Two-sided bounds on the ionization energies of cyclopropanone

Cyclopropanone, C₃H₄O, has the SMILES O=C1CC1, whose order numbers its heavy atoms. The conformer taken has these (x, y, z) in Å and their images under x → −x and y → −y: O1 (0, 0, 2.14), C2 (0, 0, 0.94), C3 (0, 0.79, −0.31), H on C3 (−0.91, 1.29, −0.61). Ĥ is the Coulomb Hamiltonian of 22 electrons (8 more are frozen) in 13 orbitals: 4a₁² 5a₁² 2b₂² 6a₁² 1b₁² 7a₁² 3b₂² 1a₂² 2b₁² 8a₁² 4b₂² of Hartree–Fock (RHF) in cc-pVDZ, and the lowest 2 of the 9 virtual combinations closest to the STO-3G space. Its rounded integrals define a finite-basis problem, not the continuum one. Energies are in eV, with totals counted from E(RHF) = −190.740 Eh. The Fock levels are 4a₁ −38.14 (66% on O1), 5a₁ −31.26, 2b₂ −23.55 (36% on H), 6a₁ −20.63 (23% on H), 1b₁ −18.31 (33% on H), 7a₁ −18.23 (62% on O1), 3b₂ −16.55 (48% on O1), 1a₂ −14.96 (52% on H), 2b₁ −13.97 (62% on O1), 8a₁ −12.60, 4b₂ −10.46 (43% on O1), 3b₁ 5.99 (56% on C2) and 5b₂ 11.98. Percentages are uncertified weights of orbitals on atoms (all H together) and, below, of vectors in excitations i → a of the RHF determinant (only the largest are listed).

ψ is the lowest of 635 ¹A₁ states (in C₂v). Bound the vertical ionization energies I₁ ≤ I₂ ≤ …, counted within each symmetry, to ²B₂, ²A₁ and ²B₁ states of C₃H₄O⁺ in the same orbitals, with trial spaces of up to n + 1 holes and n particles (1h, 2h1p, …) and sharp floors under higher levels. Bounds are rounded outwards. Widths are taken from the printed bounds; other table entries, intermediate steps and diagnostics use unrounded values.

As exceptions, the intervals for I + ε and comparisons between bounds come from the printed numbers. In the tables, the Ritz value θ₁ is an upper bound, and so is rounded up.

A converged Temple bound fixes ψ's energy at −1.1800. Counted from there, Ritz values θ_j are upper bounds on I_j. Let W be the Gram matrix of their residuals, with W₁₁ = σ₁². Let β_m be level m + 1, rounded down after an untimed diagonalization and proved by a Cholesky factorization, so that I_(m+1) ≥ β_m. If θ_m < β_m, the eigenvalues of the m×m matrix θ_j δ_jk − W_jk/√((β_m − θ_j)(β_m − θ_k)) are lower bounds on I₁ to I_m (Lehmann; Temple for m = 1).

²B₂ has 3269 states, beginning with 92% 4b₂ hole, 78% 3b₂ hole, 86% 2b₁ 4b₂ → 3b₁ and 29% 2b₂ hole, and β₁ = 14.56, β₂ = 17.80 and β₃ = 21.52. The bare 4b₂ hole has θ = 10.463 + 1.180, and 45% of its variance is from 2h1p terms; its largest part is 23% 3b₂ 2b₁ → 3b₁. At 3h2p, θ₁ = 9.505, θ₂ = 14.659, W₁₁ = 2.955, W₂₂ = 4.469 and |W₁₂| = 0.3207. Temple gives I₁ ≥ 9.505 − 2.955/(14.56 − 9.505) ≈ 8.92. For m = 2 the diagonal is 9.505 − 2.955/8.295 = 9.15 and 14.659 − 4.469/3.141 = 13.24, and the coupling 0.3207/√(8.295×3.141) = 0.0628, so I₁ ≥ 9.14 and I₂ ≥ 13.23.
space | size | ms | θ₁ | σ₁ | I₁ ≥ (m = 1) | I₁ ≥ (m = 2) | I₁ ≥ (m = 3) | I₂ without β₁
1h | 3 | 20 | 11.65 | 8.17 | −11.25 | −938 | – | [1.18, 17.73]
2h1p | 64 | 20 | 10.36 | 5.57 | 2.96 | 0.35 | 7.27 | [10.49, 15.62]
3h2p | 545 | 35 | 9.51 | 1.72 | 8.92 | 9.14 | 9.25 | [13.96, 14.66]
4h3p | 1900 | 650 | 9.464 | 0.748 | 9.353 | 9.395 | 9.416 | [14.476, 14.576]
At 2h1p, m = 3 is 2.4 times as tight as Temple.

²A₁ has 3280 states, beginning with 92% 8a₁ hole, 86% 7a₁ hole, 69% 2b₁ 8a₁ → 3b₁ and 53% 6a₁ hole, and β₁ = 16.59, β₂ = 18.81 and β₃ = 19.04. The bare 8a₁ hole has θ = 12.599 + 1.180, and 30% of its variance is from 2h1p terms; its largest part is 28% 2b₁² 8a₁ → 3b₁². At 2h1p, Temple gives I₁ ≥ 13.155 − 5.777²/(16.59 − 13.155) ≈ 3.43.
space | size | ms | θ₁ | σ₁ | I₁ ≥ (m = 1) | I₁ ≥ (m = 2) | I₁ ≥ (m = 3) | I₂ without β₁
1h | 5 | 22 | 13.78 | 6.58 | −1.65 | – | – | ≤ 19.42
2h1p | 65 | 20 | 13.16 | 5.78 | 3.43 | −2.17 | – | [7.41, 17.39]
3h2p | 549 | 35 | 12.13 | 1.43 | 11.67 | 11.82 | −34.63 | [14.81, 16.67]
4h3p | 1889 | 630 | 12.096 | 0.630 | 12.007 | 12.036 | 12.038 | [16.42, 16.61]
At 4h3p, m = 3 is 1.5 times as tight as Temple. At 3h2p, m = 3 is 100 times looser than Temple.

²B₁ has 3248 states, beginning with 90% 2b₁ hole, 87% 4b₂² → 3b₁, 88% 1b₁ hole and 93% 3b₂ 4b₂ → 3b₁, and β₁ = 14.97, β₂ = 17.25 and β₃ = 18.58. The bare 2b₁ hole has θ = 13.970 + 1.180, and 50% of its variance is from 2h1p terms; its largest part is 17% 2b₁² → 3b₁. At 3h2p, Temple gives I₁ ≥ 13.279 − 1.499²/(14.97 − 13.279) > 11.94.
space | size | ms | θ₁ | σ₁ | I₁ ≥ (m = 1) | I₁ ≥ (m = 2) | I₁ ≥ (m = 3) | I₃ without β₂
1h | 2 | 15 | 15.15 | 6.84 | – | – | – | –
2h1p | 63 | 22 | 13.89 | 4.84 | −7.76 | −24.44 | −214 | [9.11, 18.43]
3h2p | 547 | 38 | 13.28 | 1.50 | 11.94 | 8.33 | 11.19 | [14.44, 17.34]
4h3p | 1902 | 650 | 13.240 | 0.511 | 13.088 | 13.174 | 13.187 | [16.70, 17.28]
At 4h3p, m = 3 is 2.9 times as tight as Temple. At 3h2p, m = 2 is 3.7 times looser than Temple.

The best bounds, including those from β, compare with Koopmans' theorem (ε is the Fock level, as rounded) as follows, for the distinct tabulated levels enclosed to within 2 eV:
state | largest part | I | width/I | Koopmans' −ε | I + ε
1 ²B₂ | 92% 4b₂ hole | [9.416, 9.464] | 0.51% | 10.46 | [−1.044, −0.996]
1 ²A₁ | 92% 8a₁ hole | [12.038, 12.096] | 0.48% | 12.60 | [−0.562, −0.504]
1 ²B₁ | 90% 2b₁ hole | [13.187, 13.240] | 0.40% | 13.97 | [−0.783, −0.730]
2 ²B₂ | 78% 3b₂ hole | [14.56, 14.576] | 0.11% | 16.55 | [−1.990, −1.974]
2 ²A₁ | 86% 7a₁ hole | [16.59, 16.61] | 0.12% | 18.23 | [−1.64, −1.62]
3 ²B₁ | 88% 1b₁ hole | [17.25, 17.28] | 0.17% | 18.31 | [−1.06, −1.03]